Ising triangular-lattice fragment of seven spins with a mode that stretches one bond and shortens another

With Pauli matrices X, Y, Z, and no cut-off on the quanta, whose energy is the unit,
H = h + a†a + gV(a + a†), g = 0.6,
h = 0.25(X₁ + X₂ + X₃ + X₄ + X₅ + X₆ + X₇) + 0.25(Z₁Z₂ + Z₂Z₃ + Z₂Z₄ + Z₃Z₄ + Z₄Z₅ + Z₄Z₆ + Z₅Z₆ + Z₅Z₇),
V = Z₅Z₆ − Z₅Z₇.
Enclose the lowest energy E.

Bounds are rounded outwards (lower ones down, upper ones up). Gaps come from the printed numbers.

h has the lowest level −2.1124. With |A|² = A†A, dropping |a + gV|² leaves h − 0.36V² ≥ −3.196, where
V² = 2 − 2Z₆Z₇.
The bound ignores the commutators
C = [h, V] = −0.5i(Y₅Z₆ + Z₅Y₆ − Y₅Z₇ − Z₅Y₇),
D = [V, C] = −2X₅ − X₆ − X₇ + 2X₅Z₆Z₇,
C†C = 1 + 0.5(X₅X₆ + X₅X₇ − Y₆Y₇ − Z₆Z₇).

Eigenstates have ⟨[H, Va]⟩ = ⟨(C − V)a − gV²⟩ = 0. Adding cg times this and its adjoint turns the square into |a + g(1 − c)V − gcC|², and leaves h − g²[(1 + c²)V² − c(1 − c)D + c²C†C]. Its lowest level, a lower bound on E for any c, is at least −3.136 at c = 0.05, −3.098 at 0.1, −3.084 at 0.15, −3.094 at 0.2 and −3.126 at 0.25 (near the best of eleven values tried, 70 ms in all). For c = 0.15 the operator is
h − 0.3681V² + 0.0459D − 0.0081C†C = −0.7443 + 0.25(X₁ + X₂ + X₃ + X₄) + 0.1582X₅ + 0.2041(X₆ + X₇) + 0.25(Z₁Z₂ + Z₂Z₃ + Z₂Z₄ + Z₃Z₄ + Z₄Z₅ + Z₄Z₆ + Z₅Z₆ + Z₅Z₇) − 0.00405(X₅X₆ + X₅X₇ − Y₆Y₇) + 0.74025Z₆Z₇ + 0.0918X₅Z₆Z₇.

The adiabatic bound works with the coordinate q = (a + a†)/2 instead. The zero-point energy of an oscillator of frequency κ gives a†a ≥ (1 − κ²)q² − (1 − κ)/2, and what is left can be minimized at each q. The lowest level of h + 1.2qV is concave in q, so it lies above its chords, and its slope is at most 2.4 in size. At q = −1.4, −1.2, …, 1.4 it is at least −4.923, −4.451, −3.981, −3.517, −3.063, −2.635, −2.281, −2.113, −2.155, −2.393, −2.771, −3.204, −3.659, −4.124, −4.593. With κ = 0.15 the worst piece is −1.619 + 2.36q + 0.9775q² − 0.425, at q ≈ −1.207, so E ≥ −3.469. A finer and wider grid gives −3.468 at κ = 0.15, and a coherent state at q = −1.2 gives E ≤ −3.010.

Ritz gives −2.513 with 1 quantum, −2.781 with 2, −2.988 with 4 and −3.02351 with 8. From below, E ≥ x if every 128×128 pivot Fₙ = h + n − x − (n + 1)g²VFₙ₊₁⁻¹V is positive, where a completed square shows Fₙ ≥ n/2 for large n. With that and Ritz at 20 quanta, E is in [−3.0236147, −3.0236146] (0.3 s). Relative to the shift from h's level (≈ 0.911) the gaps are 19% (square), 6.6% (commutator) and 49% (adiabatic).

uncertified means | h | V² | D | C†C
lowest level at c = 0 | −1.86 | 3.70 | 3.96 | 1.57
at c = 0.15 | −1.79 | 3.80 | 2.46 | 1.54
Ritz state, with ⟨a†a⟩ ≈ 1.3 | −1.65 | 3.89 | 0.90 | 1.58

As g varies, with the lower bounds on the left:
g | square | commutator (c) | adiabatic (κ) | E | coherent state
0.15 | −2.154 | −2.144 (0.25) | −2.198 (0.88) | [−2.135, −2.134] | −2.113
0.3 | −2.306 | −2.265 (0.25) | −2.420 (0.55) | [−2.222, −2.221] | −2.128
0.45 | −2.640 | −2.554 (0.2) | −2.846 (0.3) | [−2.478, −2.477] | −2.424
0.6 | −3.196 | −3.084 (0.15) | −3.468 (0.15) | [−3.024, −3.023] | −3.010
0.9 | −4.931 | −4.825 (0.1) | −5.264 (0.1) | [−4.783, −4.782] | −4.780
1.2 | −7.427 | −7.310 (0.05) | −7.780 (0.05) | [−7.291, −7.290] | −7.290